A lower bound worked in full for nitroallene (C₃H₃NO₂) with N–O1 at 1.5 Å, (4e, 4o)

The model geometry is Cs, with these bond lengths in Å: C1–C2 1.29; C2–C3 1.30; C3–N 1.44; N–O1 1.21; N–O2 1.21; C1–H1, C1–H2 1.08; C3–H3 1.07. Angles: C1–C2–C3 180°, C2–C3–N 121°, O1–N–C3 116°, O2–N–C3 119°, H3–C3–N 114°, H1–C1–C2 122°. Dihedrals: H1–C1–C3–N −89°, C2–C3–N–O1 180°, O2–N–C3–C2 0°, H3–C3–N–O1 0°. From there N–O1 is set to 1.5 Å, the pieces moving rigidly. H is the Coulomb Hamiltonian of 4 electrons in the 4 natural orbitals of a ¹A′ CASSCF/6-31G solution, with 20 inner orbitals (17 a′, 3 a″) kept full.

Orbitals (Cs labels; main atomic weights):
1 (a′): σ(N–O1); O1 2p 50%, N 2p 32%
2 (a″): mixed; O1 2p 69%, O2 2p 20%
3 (a″): π*(N–O); N 2p 38%, O1 2p 30%, O2 2p 25%
4 (a′): σ*(N–O1); O1 2p 47%, N 2p 28%

With E_pq = Σ_σ a†_pσ a_qσ, and leaving out the constant energy of the nuclei and inner orbitals, H = Σ h_pq E_pq + ½ Σ (pq|rs)(E_pq E_rs − δ_qr E_ps). The integrals below, rounded to whole millihartrees (mEh), define this finite model, whose lower bounds say nothing about the continuum. Those not related to them by permutation symmetry are zero.
h₁₁ = −2180, h₂₂ = −1888, h₃₃ = −1591, h₄₄ = −1766, h₁₄ = −191, h₂₃ = 331
(11|11) = 586, (22|22) = 524, (33|33) = 481, (44|44) = 703, (11|22) = 481, (11|33) = 466, (11|44) = 625, (22|33) = 465, (22|44) = 530, (33|44) = 507
(12|12) = 21, (13|13) = 17, (14|14) = 212, (23|23) = 193, (24|24) = 22, (34|34) = 27
(11|14) = 26, (11|23) = −80, (12|13) = −1, (12|24) = 9, (12|34) = −20, (13|24) = −15, (13|34) = −4, (14|22) = 98, (14|23) = −155, (14|33) = 6, (14|44) = 64, (22|23) = −138, (23|33) = −36, (23|44) = −118, (24|34) = −8

Enclose its lowest singlet energy E by a trial state and a certificate short enough to check.

Energy bounds are rounded outwards (lower ones down, upper ones up), and floors on eigenvalues and the certificate's constant are rounded down. Gaps come from the printed energies.

The determinant Φ with occupations |2200⟩ has E₀ = 2h₁₁ + 2h₂₂ + (11|11) + (22|22) + 4(11|22) − 2(12|12) = −5144. These orthogonal functions have its spin:
E₃₂E₄₁Φ, with squared norm 4 and coupling to Φ −2(13|24) + 4(14|23) = −590
E₃₂²Φ/2, with coupling to Φ (23|23) = 193, lies −2h₂₂ + 2h₃₃ − (22|22) + (33|33) − 4(11|22) + 4(11|33) + 2(12|12) − 2(13|13) = 499 above it
E₄₁²Φ/2, with coupling to Φ (14|14) = 212
E₃₁²E₄₂²Φ/4, with coupling to Φ 0
On Φ and these, H − E₀ has the lower triangle [0; −590, 4618; 193, −580, 499; 212, −580, 0, 1139; 0, −590, 212, 193, 1588]. The coefficients 1, 0.08, −0.26, −0.14, 0.08 give E ≤ −5144 − 141.9192/1.1192 ≤ −5270.80. Full CI, which is numerically exact, gives E ≤ −5277.728, so the correlation energy E₀ − E is 133.728 mEh.

On 4 electrons, H is a sum over pairs of K = (h + h′)/3 + v, where h and h′ act on the pair's two electrons and v is their repulsion. A singlet has on average 3 singlet and 3 triplet pairs. Each costs at least K's lowest eigenvalue for its spin (the D condition). The normalized pair 11 has 2×(−2180)/3 + 586 = −867.3, and 12 has (−2180 − 1888)/3 + 481 ± 21. Here are K's blocks, as rounded lower triangles, each with a floor on its eigenvalues that was proved by exact elimination.
Singlet 11, 14, 22, 23, 33, 44: [−867.3; −53.3, −478.3; 21.0, 12.7, −734.7; −1.4, −35.0, −39.1, −501.7; 17.0, −5.7, 193.0, 105.1, −579.7; 212.0, 0.5, 22.0, −11.3, 27.0, −474.3] ≥ −965.7
Singlet 12, 13, 24, 34: [−854.0; 29.3, −774.0; 43.3, −175.0, −666.0; −170.0, −61.7, −15.7, −585.0] ≥ −948.5
Triplet 12, 13, 24, 34: [−896.0; 31.3, −808.0; −25.3, 135.0, −710.0; 140.0, 53.7, 0.3, −639.0] ≥ −964.9
Triplet 14, 23: [−902.3; −5.0, −887.7] ≥ −903.9
So E ≥ −3×965.7 − 3×964.9 = −5791.8, a gap of 384% of the correlation energy.

Holes give the Q condition. The full shell has the Fock elements F₁₁ = −2180 + 586 + 2×481 − 21 + 2×466 − 17 + 2×625 − 212 = 1300, F₂₂ = −1888 + 524 + 2×481 − 21 + 2×465 − 193 + 2×530 − 22 = 1352, F₃₃ = −1591 + 481 + 2×466 − 17 + 2×465 − 193 + 2×507 − 27 = 1529, F₄₄ = −1766 + 703 + 2×625 − 212 + 2×530 − 22 + 2×507 − 27 = 2000, F₁₄ = 102 and F₂₃ = −230, and the energy tr(h + F) = −1244. Its 4 holes have −F for h and the same repulsion, and form 3 singlet and 3 triplet pairs.
Singlet 11, 14, 22, 23, 33, 44: [−280.7; −11.3, −263.0; 21.0, 12.7, −377.3; −1.4, −35.0, −86.7, −302.3; 17.0, −5.7, 193.0, 57.5, −538.3; 212.0, 42.4, 22.0, −11.3, 27.0, −630.3] ≥ −737.2
Singlet 12, 13, 24, 34: [−382.0; −4.3, −460.0; 73.0, −175.0, −565.3; −170.0, −32.0, −49.3, −642.3] ≥ −746.8
Triplet 12, 13, 24, 34: [−424.0; −2.3, −494.0; −55.0, 135.0, −609.3; 140.0, 24.0, −33.3, −696.3] ≥ −763.3
Triplet 14, 23: [−687.0; −5.0, −688.3] ≥ −692.8
So E ≥ −1244 − 3×746.8 − 3×763.3 = −5774.3, a gap of 371%.

Subtracting squares first does better. Let γ_pq = ⟨E_pq⟩ and Γ_pq,rs = Σ_στ ⟨a†_pσ a†_qτ a_sτ a_rσ⟩ = Γ_qp,sr = Γ_rs,pq in a real state, so that ⟨H⟩ = Σ h_pq γ_pq + ½ Σ (pr|qs) Γ_pq,rs. ‖B‖² is ⟨B†B⟩ summed over any spin components, P†_pq = a†_p↑a†_q↓ + a†_q↑a†_p↓ (one term if p = q), and T†_pq creates a normalized triplet pair.
s₁ = ‖E₁₄ − 0.9E₂₃ − 0.48E₃₂ + 0.3E₄₁‖² = 0.09γ₁₁ + 0.2304γ₂₂ + 0.81γ₃₃ + γ₄₄ + 1.09Γ₁₄,₄₁ + 1.0404Γ₂₃,₃₂ + 0.6Γ₁₁,₄₄ − 1.5Γ₁₂,₄₃ − 2.088Γ₁₃,₄₂ + 0.864Γ₂₂,₃₃
s₂ = ‖T†₁₄‖² = 3 − 1.5γ₁₁ − 1.5γ₄₄ + 0.5Γ₁₄,₁₄ − 0.5Γ₁₄,₄₁
s₃ = ‖P†₂₂ − 0.58P†₂₃ + 0.21P†₃₃ + 0.07P†₁₄‖² = 1.7267 − 0.0049γ₁₁ − 1.3364γ₂₂ − 0.3805γ₃₃ − 0.0049γ₄₄ + 1.4036γ₂₃ + 0.0049Γ₁₄,₁₄ + 0.0049Γ₁₄,₄₁ + 0.5Γ₂₂,₂₂ + 0.3364Γ₂₃,₂₃ + 0.3364Γ₂₃,₃₂ + 0.02205Γ₃₃,₃₃ + 0.14Γ₁₄,₂₂ − 0.0812Γ₁₄,₂₃ − 0.0812Γ₁₄,₃₂ + 0.0294Γ₁₄,₃₃ − 1.16Γ₂₂,₂₃ + 0.21Γ₂₂,₃₃ − 0.2436Γ₂₃,₃₃
s₄ = ‖P†₁₂ + 0.44P†₂₄ − 0.14P†₃₄‖² = 2.4264 − γ₁₁ − 1.1936γ₂₂ − 0.0196γ₃₃ − 0.2132γ₄₄ − 0.88γ₁₄ + 0.1232γ₂₃ + Γ₁₂,₁₂ + Γ₁₂,₂₁ + 0.1936Γ₂₄,₂₄ + 0.1936Γ₂₄,₄₂ + 0.0196Γ₃₄,₃₄ + 0.0196Γ₃₄,₄₃ + 0.88Γ₁₂,₂₄ − 0.28Γ₁₂,₃₄ + 0.88Γ₁₂,₄₂ − 0.28Γ₁₂,₄₃ − 0.1232Γ₂₄,₃₄ − 0.1232Γ₂₄,₄₃
s₅ = ‖P†₂₂ + 0.58P†₁₁ + 0.41P†₃₃‖² = 1.5045 − 0.3364γ₁₁ − γ₂₂ − 0.1681γ₃₃ + 0.1682Γ₁₁,₁₁ + 0.5Γ₂₂,₂₂ + 0.08405Γ₃₃,₃₃ + 0.58Γ₁₁,₂₂ + 0.2378Γ₁₁,₃₃ + 0.41Γ₂₂,₃₃
s₆ = ‖E₁₄ − 0.3E₃₃ + 0.18E₄₁ − 0.18E₃₂‖² = 0.0324γ₁₁ + 0.0324γ₂₂ + 0.09γ₃₃ + γ₄₄ + 0.108γ₂₃ + 1.0324Γ₁₄,₄₁ + 0.0324Γ₂₃,₃₂ + 0.09Γ₃₃,₃₃ + 0.36Γ₁₁,₄₄ − 0.36Γ₁₂,₄₃ − 0.0648Γ₁₃,₄₂ − 0.708Γ₁₃,₄₃ + 0.108Γ₂₃,₃₃
s₇ = ‖P†₁₁ − 0.29P†₁₄ + 0.19P†₄₄‖² = 1.2043 − 1.0841γ₁₁ − 0.1202γ₄₄ + 0.6902γ₁₄ + 0.5Γ₁₁,₁₁ + 0.0841Γ₁₄,₁₄ + 0.0841Γ₁₄,₄₁ + 0.01805Γ₄₄,₄₄ − 0.58Γ₁₁,₁₄ + 0.19Γ₁₁,₄₄ − 0.1102Γ₁₄,₄₄
s₈ = ‖E₃₄ + 0.9E₂₄ − 0.69E₂₁‖² = 0.4761γ₁₁ + 1.81γ₄₄ − 1.242γ₁₄ + 0.4761Γ₁₂,₂₁ + 0.81Γ₂₄,₄₂ + Γ₃₄,₄₃ − 1.242Γ₁₂,₂₄ − 1.38Γ₁₃,₂₄ + 1.8Γ₂₄,₄₃
s₉ = ‖P†₁₃ − 0.06P†₃₄ − 0.02P†₁₂‖² = 2.008 − 1.0004γ₁₁ − 0.0004γ₂₂ − 1.0036γ₃₃ − 0.0036γ₄₄ + 0.12γ₁₄ + 0.04γ₂₃ + 0.0004Γ₁₂,₁₂ + 0.0004Γ₁₂,₂₁ + Γ₁₃,₁₃ + Γ₁₃,₃₁ + 0.0036Γ₃₄,₃₄ + 0.0036Γ₃₄,₄₃ − 0.04Γ₁₂,₁₃ − 0.04Γ₁₂,₃₁ + 0.0024Γ₁₂,₃₄ + 0.0024Γ₁₂,₄₃ − 0.12Γ₁₃,₃₄ − 0.12Γ₁₃,₄₃

In ⟨H⟩ − 146s₁ − 118.1s₂ − 114s₃ − 44s₄ − 25s₅ − 162s₆ − 154.3s₇ − 30.3s₈ − 57.2s₉, these coefficients change:
constant: −3×118.1 − 1.7267×114 − 2.4264×44 − 1.5045×25 − 1.2043×154.3 − 2.008×57.2 ≥ −996.2
γ₁₁: −2180 − 0.09×146 + 1.5×118.1 + 0.0049×114 + 44 + 0.3364×25 − 0.0324×162 + 1.0841×154.3 − 0.4761×30.3 + 1.0004×57.2 ≈ −1758.2
γ₂₂: −1888 − 0.2304×146 + 1.3364×114 + 1.1936×44 + 25 − 0.0324×162 + 0.0004×57.2 ≈ −1697
γ₃₃: −1591 − 0.81×146 + 0.3805×114 + 0.0196×44 + 0.1681×25 − 0.09×162 + 1.0036×57.2 ≈ −1617.99
γ₄₄: −1766 − 146 + 1.5×118.1 + 0.0049×114 + 0.2132×44 − 162 + 0.1202×154.3 − 1.81×30.3 + 0.0036×57.2 ≈ −1923
γ₁₄: −382 + 0.88×44 − 0.6902×154.3 + 1.242×30.3 − 0.12×57.2 ≈ −419.01
γ₂₃: 662 − 1.4036×114 − 0.1232×44 − 0.108×162 − 0.04×57.2 ≈ 476.78
Γ₁₁,₁₁: 293 − 0.1682×25 − 0.5×154.3 ≈ 211.65
Γ₁₂,₁₂: 481 − 44 − 0.0004×57.2 ≈ 436.98
Γ₁₂,₂₁: 21 − 44 − 0.4761×30.3 − 0.0004×57.2 ≈ −37.45
Γ₁₃,₁₃: 466 − 57.2 = 408.8
Γ₁₃,₃₁: 17 − 57.2 = −40.2
Γ₁₄,₁₄: 625 − 0.5×118.1 − 0.0049×114 − 0.0841×154.3 ≈ 552.41
Γ₁₄,₄₁: 212 − 1.09×146 + 0.5×118.1 − 0.0049×114 − 1.0324×162 − 0.0841×154.3 ≈ −68.87
Γ₂₂,₂₂: 262 − 0.5×114 − 0.5×25 = 192.5
Γ₂₃,₂₃: 465 − 0.3364×114 ≈ 426.65
Γ₂₃,₃₂: 193 − 1.0404×146 − 0.3364×114 − 0.0324×162 ≈ −2.5
Γ₂₄,₂₄: 530 − 0.1936×44 ≈ 521.48
Γ₂₄,₄₂: 22 − 0.1936×44 − 0.81×30.3 ≈ −11.06
Γ₃₃,₃₃: 240.5 − 0.02205×114 − 0.08405×25 − 0.09×162 ≈ 221.31
Γ₃₄,₃₄: 507 − 0.0196×44 − 0.0036×57.2 ≈ 505.93
Γ₃₄,₄₃: 27 − 0.0196×44 − 30.3 − 0.0036×57.2 ≈ −4.37
Γ₄₄,₄₄: 351.5 − 0.01805×154.3 ≈ 348.71
Γ₁₁,₁₄: 52 + 0.58×154.3 ≈ 141.49
Γ₁₁,₂₂: 21 − 0.58×25 = 6.5
Γ₁₁,₃₃: 17 − 0.2378×25 ≈ 11.06
Γ₁₁,₄₄: 212 − 0.6×146 − 0.36×162 − 0.19×154.3 ≈ 36.76
Γ₁₂,₁₃: −160 + 0.04×57.2 ≈ −157.71
Γ₁₂,₂₄: 18 − 0.88×44 + 1.242×30.3 ≈ 16.91
Γ₁₂,₃₁: −2 + 0.04×57.2 ≈ 0.29
Γ₁₂,₃₄: −30 + 0.28×44 − 0.0024×57.2 ≈ −17.82
Γ₁₂,₄₂: 196 − 0.88×44 = 157.28
Γ₁₂,₄₃: −310 + 1.5×146 + 0.28×44 + 0.36×162 − 0.0024×57.2 ≈ −20.5
Γ₁₃,₂₄: −40 + 1.38×30.3 ≈ 1.81
Γ₁₃,₃₄: −8 + 0.12×57.2 ≈ −1.14
Γ₁₃,₄₂: −310 + 2.088×146 + 0.0648×162 ≈ 5.35
Γ₁₃,₄₃: 12 + 0.708×162 + 0.12×57.2 = 133.56
Γ₁₄,₂₂: 18 − 0.14×114 = 2.04
Γ₁₄,₂₃: −40 + 0.0812×114 ≈ −30.74
Γ₁₄,₃₂: −30 + 0.0812×114 ≈ −20.74
Γ₁₄,₃₃: −8 − 0.0294×114 ≈ −11.35
Γ₁₄,₄₄: 128 + 0.1102×154.3 ≈ 145
Γ₂₂,₂₃: −276 + 1.16×114 = −143.76
Γ₂₂,₃₃: 193 − 0.864×146 − 0.21×114 − 0.41×25 ≈ 32.67
Γ₂₃,₃₃: −72 + 0.2436×114 − 0.108×162 ≈ −61.73
Γ₂₄,₃₄: −236 + 0.1232×44 ≈ −230.58
Γ₂₄,₄₃: −16 + 0.1232×44 − 1.8×30.3 ≈ −65.12
Sharing each, unrounded, among its equal moments gives new integrals, and a new K.
Singlet 11, 14, 22, 23, 33, 44: [−748.84; 1.29, −743.53; 6.50, 1.44, −746.33; −1.41, −25.74, 10.73, −680.84; 11.06, −8.03, 32.67, 68.73, −636.05; 36.76, 3.77, 22.00, −11.31, 27.00, −584.57] ≥ −757.37
Singlet 12, 13, 24, 34: [−752.20; 0.75, −756.80; 17.26, 3.58, −696.25; −19.16, −3.62, −68.39, −678.77] ≥ −757.38
Triplet 12, 13, 24, 34: [−677.31; 0.46, −676.40; −0.35, −1.77, −674.12; 1.34, 2.49, −3.27, −670.03] ≥ −677.63
Triplet 14, 23: [−605.78; −5.00, −675.85] ≥ −676.21
So E ≥ −996.2 − 3×757.38 − 3×677.63 = −5301.23, a gap of 18%, and with the short trial state −5301.23 ≤ E ≤ −5270.80.

What each square buys, with the weights optimized afresh each time:
square | E ≥ with those up to it | E ≥ with all but it
s₁ | −5574 | −5618
s₂ | −5476.4 | −5417.9
s₃ | −5396.6 | −5409.6
s₄ | −5381.7 | −5358.2
s₅ | −5373.0 | −5324.7
s₆ | −5363.7 | −5355.2
s₇ | −5341.8 | −5357.7
s₈ | −5332.5 | −5333.1
s₉ | −5300.5 | −5332.5

A semidefinite program over all squares of aa, a†a† and a†a (DQG) certifies −5285.02 (a gap of 5.5%, in 0.06 s). Adding T1 and T2′, the sums of two squares of cubic operators whose three-electron terms cancel, gives −5278.696 (a gap of 0.72%, in 0.2 s).